When does a Dirac level dive? Critical couplings of the softened Coulomb field tanh(r)/r

In the continuum in three dimensions (ħ = c = 1, unit mass), the radial Dirac equations are G′ + κG/r = (1 + E − V)F and F′ − κF/r = (1 − E + V)G. Here V = −ζf, with f = tanh(r)/r. For κ = −1, 1 and −2, bound the ζ at which the lowest level reaches the lower continuum, E = −1. Errors are relative to that ζ.

Bounds are rounded outwards (lower ones down, upper ones up). Errors come from the printed numbers.

At E = −1, eliminating F leaves the form ∫[(G′ + κG/r)²/(ζf) + (2 − ζf)G²] dr, which is positive until the level dives. Completing the square with any y(r) gives ζ ≥ inf L, where L = (2 + y′ − 2κy/r)/((1 + y²)f). Setting the form to zero for a trial G, with averages in G², gives ζ ≤ (1 + √(1 + PK))/P, with P = ⟨f⟩ and K = ⟨(G′/G + κ/r)²/f⟩. From a simple start, and with coefficients from convex optimization, each step adds the term that does best and can be rounded and proved in interval arithmetic, with near ties going to the shorter formula. A few of the others, picked by rank, are compared with it, using unrounded and uncertified optima. The tables give L at a few radii, the lower bound's error, and the time to round and prove it. Errors are measured from the middle of a validated node count's interval.

Take κ = −1.
1. With y = 0.5, L = (2 + 1/r)/(1.25f) ≥ 3.12, tightest at r ≈ 0.87.
2. Adding r/(25 + r²) removes 99% of the error. That gain would be 93% as large with e^(−0.2r) and 38% with e^(−2r). With y = 0.004 + 13.424r/(25 + r²), y′ + 2y/r = 0.008/r + 13.424(75 + r²)/(25 + r²)² and L ≥ 3.631, tightest at r ≈ 0.55 and 1.8.
3. Adding r e^(−5r) removes 38% of the error. That gain would be 98% as large with 1/(5 + r) and 46% with ln(1 + 10r). With y = 0.007 + 13.347r/(25 + r²) − 0.05r e^(−5r), y′ + 2y/r = 0.014/r + 13.347(75 + r²)/(25 + r²)² + 0.05(5r − 3)e^(−5r) and L ≥ 3.6326, tightest at r ≈ 0.72 and 1.6.
4. Adding e^(−0.2r) removes 30% of the error. That gain would be 41% as large with r/√(25 + r²) and 9.8% with 1/(0.2 + r). With y = 0.7 + 10.19r/(25 + r²) − 0.03r e^(−5r) − 0.6976e^(−0.2r), y′ + 2y/r = 1.4/r + 10.19(75 + r²)/(25 + r²)² + 0.03(5r − 3)e^(−5r) + 0.13952(r − 10)e^(−0.2r)/r and L ≥ 3.6334, tightest at r ≈ 0.74 and 1.9.
A node count gives 3.63523 < ζ < 3.63524.
step | L(0.2) | L(0.52) | L(0.93) | L(1.5) | L(3) | error | time
1 | 5.67 | 3.42 | 3.13 | 3.54 | 5.63 | 14% | 20 ms
2 | 3.6499 | 3.6311 | 3.6339 | 3.6325 | 3.7218 | 0.12% | 0.1 s
3 | 3.6349 | 3.6330 | 3.6330 | 3.6328 | 3.7312 | 0.072% | 0.2 s
4 | 3.6342 | 3.6344 | 3.6340 | 3.6348 | 3.6827 | 0.050% | 0.3 s
G = r e^(−1.4r) has P ≈ 0.749474 and K = ⟨1.4²/f⟩ ≈ 2.79489, so ζ ≤ 3.682 (1.3%). G = r^(3/2) e^(−1.9r) has P ≈ 0.752036 and K = ⟨(0.5/r − 1.9)²/f⟩ ≈ 2.72204, so ζ ≤ 3.651 (0.43%).

Take κ = 1.
1. With y = −0.5, L = (2 + 1/r)/(1.25f) ≥ 3.12, tightest at r ≈ 0.86.
2. Adding 1/√r removes 96% of the error. That gain would be 97% as large with 1/(0.5 + r). With y = 1.56 − 1.946/√r, y′ − 2y/r = −3.12/r + 4.865/r^(3/2) and L ≥ 4.251, tightest at r ≈ 0.53 and 1.4.
3. Adding r/(4 + r²) removes 49% of the error. That gain would be 98% as large with r/√(1 + r²). With y = 2.4 − 2.405/√r − 1.88r/(4 + r²), y′ − 2y/r = −4.8/r + 6.0125/r^(3/2) + 1.88(4 + 3r²)/(4 + r²)² and L ≥ 4.276, tightest at r ≈ 0.38 and 1.2.
A node count gives 4.30197 < ζ < 4.30198.
step | L(0.2) | L(0.57) | L(1) | L(1.6) | L(3) | error | time
1 | 5.67 | 3.32 | 3.15 | 3.65 | 5.63 | 27% | 20 ms
2 | 4.701 | 4.256 | 4.280 | 4.258 | 4.802 | 1.2% | 0.1 s
3 | 4.440 | 4.306 | 4.287 | 4.300 | 4.300 | 0.60% | 0.2 s
G = r² e^(−1.8r) has P ≈ 0.658649 and K = ⟨(3/r − 1.8)²/f⟩ ≈ 3.68041, so ζ ≤ 4.328 (0.60%). G = r^(5/2) e^(−2.2r) has P ≈ 0.662019 and K = ⟨(3.5/r − 2.2)²/f⟩ ≈ 3.66185, so ζ ≤ 4.3058 (0.089%).

Take κ = −2.
1. With y = 0.6, L = (2 + 2.4/r)/(1.36f) ≥ 4.22, tightest at r ≈ 1.1.
2. Adding r/(25 + r²) removes 99% of the error. That gain would be 93% as large with r/(5 + r). With y = 0.01 + 13.12r/(25 + r²), y′ + 4y/r = 0.04/r + 13.12(125 + 3r²)/(25 + r²)² and L ≥ 4.695, tightest at r ≈ 0.81 and 1.9.
3. Adding r/(5 + r) removes 40% of the error. That gain would be 98% as large with ln(1 + 0.5r). The constant drops out. With y = 11r/(25 + r²) + 0.548r/(5 + r), y′ + 4y/r = 11(125 + 3r²)/(25 + r²)² + 0.548(25 + 4r)/(5 + r)² and L ≥ 4.6971, tightest at r ≈ 0.89 and 1.8.
A node count gives 4.70023 < ζ < 4.70024.
step | L(0.4) | L(0.76) | L(1.2) | L(1.8) | L(3) | error | time
1 | 6.19 | 4.50 | 4.23 | 4.66 | 6.21 | 10% | 20 ms
2 | 4.7231 | 4.6957 | 4.6982 | 4.6954 | 4.7690 | 0.11% | 0.1 s
3 | 4.7087 | 4.6978 | 4.6981 | 4.6971 | 4.7607 | 0.067% | 0.1 s
G = r² e^(−1.9r) has P ≈ 0.677456 and K = ⟨1.9²/f⟩ ≈ 5.67936, so ζ ≤ 4.727 (0.57%). G = r^(5/2) e^(−2.3r) has P ≈ 0.677783 and K = ⟨(0.5/r − 2.3)²/f⟩ ≈ 5.58843, so ζ ≤ 4.7038 (0.076%).

The local and trial bounds alone prove that κ = −1 dives before κ = 1, and prove that κ = 1 dives before κ = −2.